Rydberg blockade on a 13-site fragment of the face-centred cubic lattice, at detuning Δ = 2

Among 13 atoms, the blockaded pairs are the path 5–6–…–9, 1–2, 1–3, 1–4, 2–3, 2–4, 3–4, 3–6, 3–7, 3–8, 4–8, 4–9, 5–10, 5–11, 6–10, 6–11, 6–12, 7–12, 8–12, 10–11, 11–12, 11–13, 12–13. No such pair may be doubly excited. In units of half the Rabi frequency, H = −Σ σˣᵢ − Δk on the allowed configurations, where k counts excited atoms and Δ = 2. Bound the lowest energy E₀.

Bounds, including those on Hψ/ψ, ⟨k⟩ and the cliques' levels, are rounded outwards (lower ones down, upper ones up). Widths come from the printed bounds.

Keeping the blockade only inside the cliques {1,2,3,4}, {5,6,10,11}, {7,8,12}, {9}, {13} enlarges the space, which can only lower the energy. Each clique is then a superatom whose drive grows as √size, with lowest level −(2 + √(4 + 4×4))/2 > −3.237, −(2 + √(4 + 4×3))/2 = −3 and −(2 + √(4 + 4×1))/2 > −2.415, so E₀ ≥ −2×3.237 − 3 − 2×2.415 = −14.304.

Off-diagonal elements are ≤ 0, so E₀ ≥ min Hψ/ψ for any ψ > 0 (Barta). The N(k) configurations with k excitations leave at most F(k) atoms free to be excited. Take ψ = 1.11ᵏ. Then Hψ/ψ (last column) is lowest for an excited set that leaves the most free:
k | N | such a set | its free atoms | F | −k/1.11 − 2k − 1.11F ≥
0 | 1 | {} | {1…13} | 13 | −14.43
1 | 13 | {9} | {1,2,3,5,6,7,10,11,12,13} | 10 | −14.01
2 | 52 | {1,9} | {5,6,7,10,11,12,13} | 7 | −13.58
3 | 74 | {1,7,9} | {5,10,11,13} | 4 | −13.15
4 | 36 | {1,7,9,13} | {5,10} | 2 | −13.83
5 | 4 | {1,5,7,9,13} | {} | 0 | −14.51
So this ψ gives E₀ ≥ −14.51. From above, ψ = 2.1ᵏ weights the rows by N×4.41ᵏ ≈ 1, 57.3, 1011, 6347, 13,616, 6672. The unrounded weights give ⟨k⟩ ≥ 3.932, so E₀ ≤ −(2 + 2/2.1)⟨k⟩ ≤ −11.60.

Now let ψ be any function of k. Barta gives E₀ ≥ −13.78 if every ratio r(k) = ψ(k+1)/ψ(k) has F(k)r(k) ≤ 13.78 − 2k − k/r(k−1). Rounding each down:
  r(0) = 13.78/13 → 1.06
  r(1) = (13.78 − 2 − 1/1.06)/10 → 1.083
  r(2) = (13.78 − 4 − 2/1.083)/7 → 1.133
  r(3) = (13.78 − 6 − 3/1.133)/4 → 1.283
  r(4) = (13.78 − 8 − 4/1.283)/2 → 1.331
and finally 13.78 − 10 − 5/1.331 ≈ 0.023 ≥ 0. This is a tridiagonal eigenproblem with squared off-diagonals (k+1)F(k) = 13, 20, 21, 16, 10. Rayleigh's upper bound replaces F(k) by its mean (k+1)N(k+1)/N(k), giving 13, 2²×52/13 ≈ 16.0, 3²×74/52 ≈ 12.8, 4²×36/74 ≈ 7.78, 5²×4/36 ≈ 2.78.

Or each excited atom brings its own factor:
atoms | neighbours | factor | true occupation ≈
9, 13 | 9: {4,8} | 1.82 | 0.83
1, 2, 5, 10 | 1: {2,3,4} | 1.29 | 0.39
7 | 7: {3,6,8,12} | 1.77 | 0.81
4, 11 | 4: {1,2,3,8,9} | 0.3 | 0.004
8, 12 | 8: {3,4,7,9,12} | 0.51 | 0.004
3, 6 | 3: {1,2,4,6,7,8} | 0.51 | 0.004
Of the 180 configurations, none is worse than the first of these three:
  {3,5,9,12} excited, none free: −8 − 2/0.51 − 1/1.29 − 1/1.82 ≥ −13.247
  {4,7,11} excited, none free: −6 − 2/0.3 − 1/1.77 ≥ −13.232
  {1,7,9,11} excited, none free: −8 − 1/1.29 − 1/1.77 − 1/1.82 − 1/0.3 ≥ −13.223
So E₀ ≥ −13.247, against −14.51 with one factor.

Barta's and Rayleigh's bounds, each optimized separately, with parameters counted after symmetry and widths relative to the 2.7696 that driving provably gains below −10:
  ψ(k), from the two tridiagonal eigenvalues (5 parameters): [−13.7731, −11.7544], 73%
  a factor per excited atom (6 parameters): [−13.2173, −12.7667], 16%
  × a function of k (10 parameters): [−12.8759, −12.7682], 3.9%
  × a factor per free atom (14 parameters): [−12.7845, −12.7695], 0.54%
  × second-neighbour pair factors (23 parameters): [−12.7757, −12.7695], 0.22%
  eigenvector (all 180 configurations): [−12.7697, −12.7696]

Elsewhere ψ(k) gives [−2.80, −2.61] at Δ = −4, [−7.59, −6.31] at Δ = 0 and [−100.50, −100.13] at Δ = 20. For large Δ the ends approach −5Δ − 10/Δ and −5Δ − 2.78/Δ.